Ground-state bootstrap of a soft mode with three components

On the whole of ℝ³, with ħ = 1, H = ½(p_x² + p_y² + p_z²) + V and
  V = −(x² + y² + z²) − 0.5(x² + y² + z²)² + 3(x²y² + x²z² + y²z²) + 0.25(x² + y² + z²)³ + (xy + yz + xz).
Bound the ground energy E₀ on both sides.

Bounds, including derived ones, are rounded outwards (lower ones down, upper ones up). Widths and growth factors come from the printed numbers, and keep two significant digits.

Expanded, V = 0.25x⁶ + 0.75x⁴y² + 0.75x⁴z² + 0.75x²y⁴ + 1.5x²y²z² + 0.75x²z⁴ + 0.25y⁶ + 0.75y⁴z² + 0.75y²z⁴ + 0.25z⁶ − 0.5x⁴ + 2x²y² + 2x²z² − 0.5y⁴ + 2y²z² − 0.5z⁴ − x² + xy + xz − y² + yz − z². The ground state is invariant under (x, y, z) → (−x, −y, −z), (y, z) → (z, y) and (x, y) → (y, x). The partial derivatives of V are
  V_x = 1.5x⁵ + 3x³y² + 3x³z² + 1.5xy⁴ + 3xy²z² + 1.5xz⁴ − 2x³ + 4xy² + 4xz² − 2x + y + z
  V_y = 1.5x⁴y + 3x²y³ + 3x²yz² + 1.5y⁵ + 3y³z² + 1.5yz⁴ + 4x²y − 2y³ + 4yz² + x − 2y + z
  V_z = 1.5x⁴z + 3x²y²z + 3x²z³ + 1.5y⁴z + 3y²z³ + 1.5z⁵ + 4x²z + 4y²z − 2z³ + x + y − 2z
Stationarity, ⟨[H, O]⟩ = 0, gives
  O = xp_x: ⟨p_x²⟩ = 1.5⟨x⁶⟩ + 3⟨x⁴y²⟩ + 3⟨x⁴z²⟩ + 1.5⟨x²y⁴⟩ + 3⟨x²y²z²⟩ + 1.5⟨x²z⁴⟩ − 2⟨x⁴⟩ + 4⟨x²y²⟩ + 4⟨x²z²⟩ − 2⟨x²⟩ + ⟨xy⟩ + ⟨xz⟩
So E₀ = ⟨ε⟩, with ε = x⁶ + 3x⁴y² + 3x⁴z² + 3x²y⁴ + 6x²y²z² + 3x²z⁴ + y⁶ + 3y⁴z² + 3y²z⁴ + z⁶ − 1.5x⁴ + 6x²y² + 6x²z² − 1.5y⁴ + 6y²z² − 1.5z⁴ − 2x² + 2xy + 2xz − 2y² + 2yz − 2z².

Every state has ⟨O†O⟩ ≥ 0, and the ground state also has ⟨O†[H, O]⟩ ≥ 0, as O cannot lower its energy. For O = ∂_x + W, with a polynomial W, these are ⟨P⟩ ≥ 0 and ⟨N⟩ ≥ 0, where
  P = xV_x + W² − W_x, N = ½V_xx − 2WV_x + 0.5|∇W|², and likewise in the other variables.

From above:
  O = ∂_x + 3.7x + 0.2y + 0.2z: N₁ = −11.1x⁶ − 0.6x⁵y − 0.6x⁵z − 22.2x⁴y² − 22.2x⁴z² − 1.2x³y³ − 1.2x³y²z − 1.2x³yz² − 1.2x³z³ − 11.1x²y⁴ − 22.2x²y²z² − 11.1x²z⁴ − 0.6xy⁵ − 0.6xy⁴z − 1.2xy³z² − 1.2xy²z³ − 0.6xyz⁴ − 0.6xz⁵ + 18.55x⁴ + 0.8x³y + 0.8x³z − 25.1x²y² − 25.1x²z² − 1.6xy³ − 1.6xy²z − 1.6xyz² − 1.6xz³ + 0.75y⁴ + 1.5y²z² + 0.75z⁴ + 11.8x² − 6.6xy − 6.6xz + 1.6y² − 0.8yz + 1.6z² + 5.885
  O = ∂_y + 0.2x + 3.7y + 0.2z: N₂ = −0.6x⁵y − 11.1x⁴y² − 0.6x⁴yz − 1.2x³y³ − 1.2x³yz² − 22.2x²y⁴ − 1.2x²y³z − 22.2x²y²z² − 1.2x²yz³ − 0.6xy⁵ − 1.2xy³z² − 0.6xyz⁴ − 11.1y⁶ − 0.6y⁵z − 22.2y⁴z² − 1.2y³z³ − 11.1y²z⁴ − 0.6yz⁵ + 0.75x⁴ − 1.6x³y − 25.1x²y² − 1.6x²yz + 1.5x²z² + 0.8xy³ − 1.6xyz² + 18.55y⁴ + 0.8y³z − 25.1y²z² − 1.6yz³ + 0.75z⁴ + 1.6x² − 6.6xy − 0.8xz + 11.8y² − 6.6yz + 1.6z² + 5.885
  O = ∂_z + 0.2x + 0.2y + 3.7z: N₃ = −0.6x⁵z − 0.6x⁴yz − 11.1x⁴z² − 1.2x³y²z − 1.2x³z³ − 1.2x²y³z − 22.2x²y²z² − 1.2x²yz³ − 22.2x²z⁴ − 0.6xy⁴z − 1.2xy²z³ − 0.6xz⁵ − 0.6y⁵z − 11.1y⁴z² − 1.2y³z³ − 22.2y²z⁴ − 0.6yz⁵ − 11.1z⁶ + 0.75x⁴ − 1.6x³z + 1.5x²y² − 1.6x²yz − 25.1x²z² − 1.6xy²z + 0.8xz³ + 0.75y⁴ − 1.6y³z − 25.1y²z² + 0.8yz³ + 18.55z⁴ + 1.6x² − 0.8xy − 6.6xz + 1.6y² − 6.6yz + 11.8z² + 5.885
  −ε − 0.11N₁ − 0.11N₂ − 0.11N₃ = 0.221x⁶ + 0.132x⁵y + 0.132x⁵z + 0.663x⁴y² + 0.132x⁴yz + 0.663x⁴z² + 0.264x³y³ + 0.264x³y²z + 0.264x³yz² + 0.264x³z³ + 0.663x²y⁴ + 0.264x²y³z + 1.326x²y²z² + 0.264x²yz³ + 0.663x²z⁴ + 0.132xy⁵ + 0.132xy⁴z + 0.264xy³z² + 0.264xy²z³ + 0.132xyz⁴ + 0.132xz⁵ + 0.221y⁶ + 0.132y⁵z + 0.663y⁴z² + 0.264y³z³ + 0.663y²z⁴ + 0.132yz⁵ + 0.221z⁶ − 0.7055x⁴ + 0.088x³y + 0.088x³z − 0.643x²y² + 0.352x²yz − 0.643x²z² + 0.088xy³ + 0.352xy²z + 0.352xyz² + 0.088xz³ − 0.7055y⁴ + 0.088y³z − 0.643y²z² + 0.088yz³ − 0.7055z⁴ + 0.35x² − 0.46xy − 0.46xz + 0.35y² − 0.46yz + 0.35z² − 1.94205
This is −2.37 plus a sum of squares, whose exact Gram blocks have sizes 4 and 12.
Hence E₀ ≤ 2.37.

Give weight 1 to x, y and z and weight 3 to each momentum. Both conditions, for all O up to a total weight, and stationarity, for products of two such O, form a semidefinite program in the moments. Its least and greatest ⟨H⟩ bound E₀, and its duals are checked exactly. The width between the bounds is relative to the zero-point energy, E₀ − min V ≈ 3.06.

constraints | free moments | lower | upper | width | seconds
⟨V⟩ with position moments only | 13 | −2.1533 | none | — | 0.03
weight 3, without ⟨O†[H, O]⟩ ≥ 0 | 13 | 0.31 | none | — | 0.04
weight 3 (23 operators) | 17 | 0.31 | 1.97 | 0.54 | 0.08
weight 4 (47 operators) | 38 | 0.79 | 1.28 | 0.16 | 0.4
weight 5 (86 operators) | 67 | 0.8989 | 1.02 | 0.040 | 1
weight 6 (150 operators) | 107 | 0.90638 | 0.9137 | 0.0024 | 8
weight 7 (249 operators) | 170 | 0.9067913 | 0.9068088 | 5.7×10⁻⁶ | 58

Trial states give E₀ ≤ 1.15 (Hartree product) and E₀ ≤ 0.9067995 (24 oscillator states a variable). The bootstrap's upper bound passes the first at weight 5.

With constraints left out at weight 5, each bound's distance from the opposite end of the best interval, [0.9067913, 0.9067995], grows by the factor in brackets:

restriction | lower | upper
momenta appear in no product | 0.870 (×4.7) | 1.92 (×8.9)
no O above weight 3 mixes three variables | 0.891 (×2.0) | 1.16 (×2.2)
⟨O†O⟩ only without momenta | −0.57 (×190) | 1.61 (×6.2)
⟨O†[H, O]⟩ ≥ 0 only to weight 4, stationarity kept | 0.888 (×2.4) | 1.12 (×1.9)
⟨O†O⟩ only to weight 4 | 0.833 (×9.3) | 1.26 (×3.1)

The same constraints bound other means. The further columns are uncertified.

mean of | certified at weight 5 | a loose optimum at weight 3, without ⟨O†[H, O]⟩ ≥ 0 | Hartree product state
x² | [0.348, 0.380] | 0.5646 | 0.30
xy | [−0.053, −0.039] | −0.072 | 0 within 10⁻⁴
x⁴ | [0.341, 0.408] | 0.8403 | 0.25
p_x² | [0.83, 0.94] | 0.94 | 0.85

The loose optimum has ⟨x⁴⟩/⟨x²⟩² = 2.64, while the true ratio is in [2.3, 3.4]. O = y − z − 0.18x²y + 0.18x²z + 0.01xy² − 0.01xz² − 0.04y³ + 0.19y²z − 0.19yz² + 0.04z³ has zero mean, ⟨O[H, O]⟩ ≤ 0.7058 and ⟨O²⟩ ≥ 0.5694, so E₁ − E₀ ≤ 1.240 (diagonalization gives 1.190). The harmonic approximation min V + ½Σω, with min V ≈ −2.153 and ω ≈ 3.29, 3.38, 4.23, gives 3.297, which is provably too high.